NO¹⁴⁺ at a bond length of 6, lowest δ state: a lower bound from the local energy, built term by term

An electron moves around two fixed nuclei on the z axis: A, of charge 8, at z = −3, and B, of charge 7, at z = 3. Its distances are a from A and b from B. E is the lowest level with angular momentum 2 about the z axis. In atomic units, without the constant Coulomb energy between A and B,
  H = −∇²/2 + V, with V = −8/a − 7/b.
A large variational calculation gives E ≈ −4.71022 (computed), and the continuum for this symmetry starts at 0. The task is to prove a lower bound without a basis set.

The configurations are |a − b| ≤ 6 ≤ a + b. Let c = (a² + b² − 36)/(2ab), the cosine of the angle between the directions to A and B. The lowest state is unique and has no nodes beyond those that its symmetry forces, so it is χ times a function of a and b, where χ = (x + iy)². As ∇²χ = 0, ∇²(χf) = χΔf, where Δf = ∇²f + 2∇χ·∇f/χ. Then
  |∇a|² = 1, |∇b|² = 1, ∇a·∇b = c, Δa = 6/a, Δb = 6/b.

The local energy of φ = χ exp(−S) is
  W = Hφ/φ = V + ΔS/2 − |∇S|²/2.
For any state ψ of this form, integration by parts gives ⟨ψ|H − W|ψ⟩ = ∫|∇ψ − ψ∇φ/φ|²/2 ≥ 0, so E ≥ inf W (Barta's inequality). Here S must be finite inside the region. It may have cusps, but no kink across a surface, which would add a delta function to W. W is concave in the coefficients of S, so optimizing them is a convex problem with one constraint for each configuration, and only a few constraints are active. Adding a multiple of f to S changes W at the rate Δf/2 − ∇S·∇f. It can raise the best bound by at most its coefficient times the sum of these rates, weighted by the active constraints' Lagrange multipliers. Limits are for ε → 0⁺. Where W diverges, the constraint is that its leading coefficient is not negative, and the rates are those of that coefficient. The rates use the printed coefficients. Multipliers and optimized values are only computed. The multipliers add up to 1, apart from those where W diverges, and negligible ones are left out. “Proved” means that W ≥ the bound, with its denominators cleared, was verified rigorously for all configurations by Bernstein subdivision. Proved bounds are rounded down, and the gaps and their percentages come from the bounds and E as printed.

Start with S = αa + βb, for which
  W = (3α − 8)/a + (3β − 7)/b − α²/2 − β²/2 − αβc.
With β = 2.34 and α = 2.7, E ≥ −12.8 is proved, which leaves a gap of 8.1 to the computed E.
At the optimum, the active constraints are:
  (1) a = 2, b = 8 (on the axis, on the side of A): W = −α²/2 − αβ − β²/2 + 3α/2 + 3β/8 − 39/8, multiplier 1
  (2) a = 6 + ε, b = ε (at B): εW → 3β − 7, multiplier 1.5
  (3) a = ε, b = 6 + ε (at A): εW → 3α − 8, multiplier 1.2
Constraint (1) lies on a = b − 6, where
  W = (3β − 7)/b − (α + β)²/2 + (3α − 8)/(b − 6).

Each new term comes from a scan of simple ones, with constants sized from the variational wave function. Every candidate in turn is added, with all the coefficients roughly optimized, and one is picked by how much of the gap it closes, with a penalty for a long Δf. The other candidates shown are sampled afterwards, favouring those that gain, but leaving out any that beat it or nearly tie. Pairs of the candidates shown are tried too, though some may be skipped. A pair is kept only if it looks clearly better than those tried that include the term picked and have no tiny coefficient. The search also tries dropping a term that it added earlier, or changing any constant in it. These tries are reported only when they are adopted.

Round 1. About 35 candidates are tried for a term γf, including these:
  f = ln(9 + a − b), Δf = 6/(a(9 + a − b)) − 6/(b(9 + a − b)) + 2(c − 1)/(9 + a − b)².
  f = ln(9 − a + b), Δf = −6/(a(9 − a + b)) + 6/(b(9 − a + b)) + 2(c − 1)/(9 − a + b)².
  f = 1/(a² + b²), Δf = −12(24 + a² + b²)/(a² + b²)³.
  f = (a − b)², Δf = 28 − 12a/b − 12b/a − 4c.
  f = ab/(a + b), Δf = −6(12ab − a⁴ − a³b − ab³ − b⁴)/(ab(a + b)³).
One more from the sample is left out, because its weighted sum of rates is unreliable.
With all the coefficients optimized again:
  f | rates at (1), (2), (3) | weighted sum | best γ | bound
  ln(9 + a − b) | 0.38, −0.2, 1 | 1.3 | 11 | −5.32
  ln(9 − a + b) | −0.075, 1, −0.2 | 1.2 | 12 | −4.76
  1/(a² + b²) | 0.020, 0, 0 | 0.02 | no gain (meaning under about 1% of what is left to gain)
  (a − b)² | −14, −36, −36 | −110 | −0.10 | −4.88
  ab/(a + b) | −2.5, 3, 3 | 5.6 | 3.1 | −5.04
Keep ln(9 − a + b), so that S = αa + βb + γ ln(9 − a + b).
With γ = 12.3, β = −0.78 and α = 3.54, E ≥ −4.76 is proved, which leaves a gap of 0.050.
At the optimum, the active constraints are:
  (1) a = 1.11, b = 6.07 (on the side of A): multiplier 0.94
  (2) a = 6.05, b = 1.12 (on the side of B): multiplier 0.06

Round 2. About 30 candidates are tried for a term δf, including these:
  f = b/(5 + a), Δf = 6/(b(5 + a)) − 6b/(a(5 + a)²) − 2c/(5 + a)² + 2b/(5 + a)³.
  f = a²/(5 + a), Δf = 14/(5 + a) − 10a/(5 + a)² + 2a²/(5 + a)³.
  f = 1/(a + b), Δf = −6/(a(a + b)²) − 6/(b(a + b)²) + 4(1 + c)/(a + b)³.
  f = (a − b)⁵, Δf = 30(a − b)⁴/a − 30(a − b)⁴/b + 40(1 − c)(a − b)³.
  f = b/(1 + a), Δf = 6/(b(1 + a)) − 6b/(a(1 + a)²) − 2c/(1 + a)² + 2b/(1 + a)³.
  f = ab/(a + b).
One more from the sample is left out, because its weighted sum of rates is unreliable.
With all the coefficients optimized again:
  f | rates at (1), (2) | weighted sum | best δ | bound
  b/(5 + a) | 0.015, 0.036 | 0.016 | 0.51 | −4.753
  a²/(5 + a) | 0.12, −0.24 | 0.098 | 0.092 | −4.753
  1/(a + b) | 0.0060, 0.0055 | 0.0060 | 2.0 | −4.747
  (a − b)⁵ | −1900, 16 | −1800 | −0.000011 | −4.742
  b/(1 + a) | 0.57, 0.060 | 0.54 | 0.012 | −4.753
  ab/(a + b) | −0.077, 0.15 | −0.063 | −0.20 | −4.747
Keep (a − b)⁵, so that S = αa + βb + γ ln(9 − a + b) + δ(a − b)⁵.
With δ = −0.0000107, γ = 13.3, β = −0.88 and α = 3.643, E ≥ −4.743 is proved, which leaves a gap of 0.033.
At the optimum, the active constraints are:
  (1) a = 1.13, b = 6.05 (on the side of A): multiplier 0.62
  (2) a = 6.02, b = 1.16 (on the side of B): multiplier 0.35
  (3) a = 0.6, b = 6.6 (on the axis, on the side of A): multiplier 0.03

Round 3. About 30 candidates are tried for a term ηf, including these:
  f = ln(3 + a + b), Δf = 6/(a(3 + a + b)) + 6/(b(3 + a + b)) − 2(1 + c)/(3 + a + b)².
  f = 1/(a + b).
  f = a², Δf = 14. It makes ε²W → −2η² at a = 1/ε + 6, b = 1/ε, so η = 0.
  f = ln(3 + ab), Δf = 6a/(b(3 + ab)) + 6b/(a(3 + ab)) + 2c/(3 + ab) − a²/(3 + ab)² − b²/(3 + ab)² − 2abc/(3 + ab)².
With all the coefficients optimized again:
  f | rates at (1), (2), (3) | weighted sum | best η | bound
  ln(3 + a + b) | −0.010, −0.010, −0.026 | −0.010 | −1.3 | −4.727
  1/(a + b) | 0.0060, 0.0059, 0.012 | 0.0061 | 2.0 | −4.729
  ln(3 + ab) | −0.20, −0.097, 1.5 | −0.11 | −0.016 | −4.740
Keep ln(3 + a + b), so that S = αa + βb + γ ln(9 − a + b) + δ(a − b)⁵ + η ln(3 + a + b).
With η = −1.33, δ = −0.0000107, γ = 13.3, β = −0.748 and α = 3.771, E ≥ −4.7272 is proved, which leaves a gap of 0.017.
The search went further, but those steps are left out, as each gained little or was not proved.

In all, S = 3.771a − 0.748b + 13.3 ln(9 − a + b) − 0.0000107(a − b)⁵ − 1.33 ln(3 + a + b)
gives E ≥ −4.7272. The gap is 0.21% of the first one, and 0.36% of the binding energy. Optimized, all the terms give −4.7269, and leaving out one that was added earlier would give:
  without ln(9 − a + b): −12.5
  without (a − b)⁵: −4.744